Effective mass along ∇x from the ground state's density, in a hexagonal lattice with plane group p3m1

In the infinite continuum, H = −∇² + (∇²√ρ)/√ρ has ground state √ρ, where

ρ = 1 + 0.2 C₁ + 0.06 C₂ − 0.2 C₃
C₁ = cos x + cos y + cos(x − y)
C₂ = cos 2x + cos 2y + cos(2x − 2y)
C₃ = sin 2x − sin 2y − sin(2x − 2y)

The coordinates are the phases of the reciprocal basis vectors, in which ∇² = ∂x² + ∂x∂y + ∂y². For small k along ∇x the lowest band is φ|k|². Bound φ = m/m*, which is also a mean-field condensate's superfluid fraction at this density.

Bounds are rounded outwards (lower ones down, upper ones up). Percentages come from the printed numbers.

For periodic u, the state √ρ exp(iκ(x + u)) has energy κ²J, where J = ⟨ρ|∇(x + u)|²⟩ is a mean over the cell. The best u is exact to order κ², so φ = min J. Subdividing the cell proves 0.09 ≤ ρ ≤ 1.79, so φ ≥ 0.09. By Cauchy–Schwarz, any conserved current also gives a lower bound. A uniform one gives φ ≥ 1/⟨1/ρ⟩ ≥ 0.82. At fixed x, ρ averages to 1 + 0.2 cos x + 0.06 cos 2x − 0.2 sin 2x, so the best u(x) gives the harmonic mean of that, φ ≤ 0.958.

Any u has a residual r = ∇·ρ∇(x + u), and correcting it would lower J by exactly ⟨r (−∇·ρ∇)⁻¹ r⟩. Replacing ρ there by its extremes puts the minimum between J − R/0.09 and J − R/1.79, where R = ⟨r (−∇²)⁻¹ r⟩. These 28 waves are needed, with −∇²f = tf:

wave | t | mean square
f₁ = sin x | 1 | 1/2
f₂ = sin y + sin(x − y) | 1 | 1
f₃ = cos 2x | 4 | 1/2
f₄ = sin 2x | 4 | 1/2
f₅ = cos 2y + cos(2x − 2y) | 4 | 1
f₆ = sin 2y + sin(2x − 2y) | 4 | 1
f₇ = cos x | 1 | 1/2
f₈ = cos y + cos(x − y) | 1 | 1
f₉ = cos(2x − y) + cos(x + y) | 3 | 1
f₁₀ = sin(2x − y) + sin(x + y) | 3 | 1
f₁₁ = cos(x − 2y) | 3 | 1/2
f₁₂ = cos(3x − y) + cos(2x + y) | 7 | 1
f₁₃ = sin(3x − y) + sin(2x + y) | 7 | 1
f₁₄ = cos(3x − 2y) + cos(x + 2y) | 7 | 1
f₁₅ = sin(3x − 2y) + sin(x + 2y) | 7 | 1
f₁₆ = cos(2x − 3y) + cos(x − 3y) | 7 | 1
f₁₇ = sin(2x − 3y) − sin(x − 3y) | 7 | 1
f₁₈ = cos 3x | 9 | 1/2
f₁₉ = sin 3x | 9 | 1/2
f₂₀ = cos 3y + cos(3x − 3y) | 9 | 1
f₂₁ = sin 3y + sin(3x − 3y) | 9 | 1
f₂₂ = cos(4x − 2y) + cos(2x + 2y) | 12 | 1
f₂₃ = sin(4x − 2y) + sin(2x + 2y) | 12 | 1
f₂₄ = cos(2x − 4y) | 12 | 1/2
f₂₅ = cos 4x | 16 | 1/2
f₂₆ = sin 4x | 16 | 1/2
f₂₇ = cos 4y + cos(4x − 4y) | 16 | 1
f₂₈ = sin 4y + sin(4x − 4y) | 16 | 1

∇x·∇C₁ = −f₁ − 0.5 f₂, ∇x·∇C₂ = −2 f₄ − f₆ and ∇x·∇C₃ = 2 f₃ − f₅. So u = 0 has r = −0.2 f₁ − 0.1 f₂ − 0.4 f₃ − 0.12 f₄ + 0.2 f₅ − 0.06 f₆ and R = 0.2²×(1/2)/1 + 0.1²×1/1 + 0.4²×(1/2)/4 + 0.12²×(1/2)/4 + 0.2²×1/4 + 0.06²×1/4 ≈ 0.06270, giving 0.303 ≤ φ ≤ 0.965, which gains nothing from below. Next vary u in f₁, f₂, f₃ and f₅.

−∇·(C₁∇f₁) = (1/4) f₂ + f₄ + (3/4) f₁₀
−∇·(C₂∇f₁) = (1/2) f₁ + f₁₅ + (3/2) f₁₉
−∇·(C₃∇f₁) = −(1/2) f₇ + f₁₄ − (3/2) f₁₈
−∇·(C₁∇f₂) = (1/2) f₁ − (1/4) f₂ + f₆ + (3/4) f₁₀
−∇·(C₂∇f₂) = (1/2) f₂ + f₁₃ − f₁₇ + (3/2) f₂₁
−∇·(C₃∇f₂) = (1/2) f₈ − f₁₂ − f₁₆ + (3/2) f₂₀
−∇·(C₁∇f₃) = f₇ + (3/2) f₉ + (5/2) f₁₂ + 3 f₁₈
−∇·(C₂∇f₃) = f₅ + 3 f₂₂ + 4 f₂₅
−∇·(C₃∇f₃) = f₆ − 3 f₂₃ + 4 f₂₆
−∇·(C₁∇f₅) = f₈ + (3/2) f₉ + 3 f₁₁ + (5/2) f₁₄ + (5/2) f₁₆ + 3 f₂₀
−∇·(C₂∇f₅) = 2 f₃ + f₅ + 3 f₂₂ + 6 f₂₄ + 4 f₂₇
−∇·(C₃∇f₅) = −2 f₄ + f₆ + 3 f₂₃ − 4 f₂₈

With coefficients c₁, c₂, c₃ and c₅, J = 1 + 0.2 c₁ + 0.2 c₂ + 0.4 c₃ − 0.4 c₅ + 0.515 c₁² + 0.1 c₁c₂ + 0.98 c₂² + 2 c₃² + 0.12 c₃c₅ + 4.06 c₅². Near its minimum, u = −0.19 f₁ − 0.09 f₂ − 0.1 f₃ + 0.05 f₅ has J ≈ 0.9418 and
r = 0.0047 f₁ − 0.0023 f₂ − 0.006 f₃ − 0.102 f₄ + 0.003 f₅ − 0.052 f₆ + 0.039 f₇ − 0.019 f₈ + 0.015 f₉ + 0.042 f₁₀ − 0.03 f₁₁ + 0.068 f₁₂ + 0.0054 f₁₃ − 0.063 f₁₄ + 0.0114 f₁₅ − 0.007 f₁₆ − 0.0054 f₁₇ + 0.117 f₁₈ + 0.0171 f₁₉ − 0.057 f₂₀ + 0.0081 f₂₁ + 0.009 f₂₂ + 0.09 f₂₃ − 0.018 f₂₄ + 0.024 f₂₅ − 0.08 f₂₆ − 0.012 f₂₇ − 0.04 f₂₈.
Then R ≈ 0.007363 (its largest parts being 18% from f₄, 10% from f₁₈ and 10% from f₇), so 0.859 ≤ φ ≤ 0.938. The best u has the symmetry of ∇x·∇ρ, and all such waves up to a cutoff give:

symmetrized waves in u | J ≤ | φ ≥ | φ ≤ | width/(1 − φ) | time
11 with t ≤ 4 | 0.938 | 0.891 | 0.936 | 66% | 1 ms
30 with t ≤ 13 | 0.9331 | 0.9225 | 0.9326 | 15% | 1 ms
69 with t ≤ 36 | 0.93165 | 0.93078 | 0.93160 | 1.2% | 2 ms
155 with t ≤ 79 | 0.931481 | 0.931414 | 0.931477 | 0.092% | 3 ms
343 with t ≤ 181 | 0.9314659 | 0.9314636 | 0.9314658 | 0.0032% | 8 ms

So 1.0735767 ≤ m*/m ≤ 1.0735793. Second order in ρ − 1 gives 1 − 0.06270, which is provably too high, by about 8.5% of 1 − φ.

Changing the modulation gives:

ρ | second order | certified φ
1 + 0.1 C₁ + 0.03 C₂ − 0.1 C₃ | 0.9843 | [0.9842, 0.9843]
1 − 0.1 C₁ − 0.03 C₂ + 0.1 C₃ | 0.9843 | [0.9834, 0.9835]
1 + 0.06 C₂ − 0.2 C₃ | 0.9673 | [0.9643, 0.9644]
1 + 0.2 C₁ − 0.2 C₃ | 0.9400 | [0.9347, 0.9348]
1 + 0.2 C₁ + 0.06 C₂ | 0.9673 | [0.9699, 0.9700]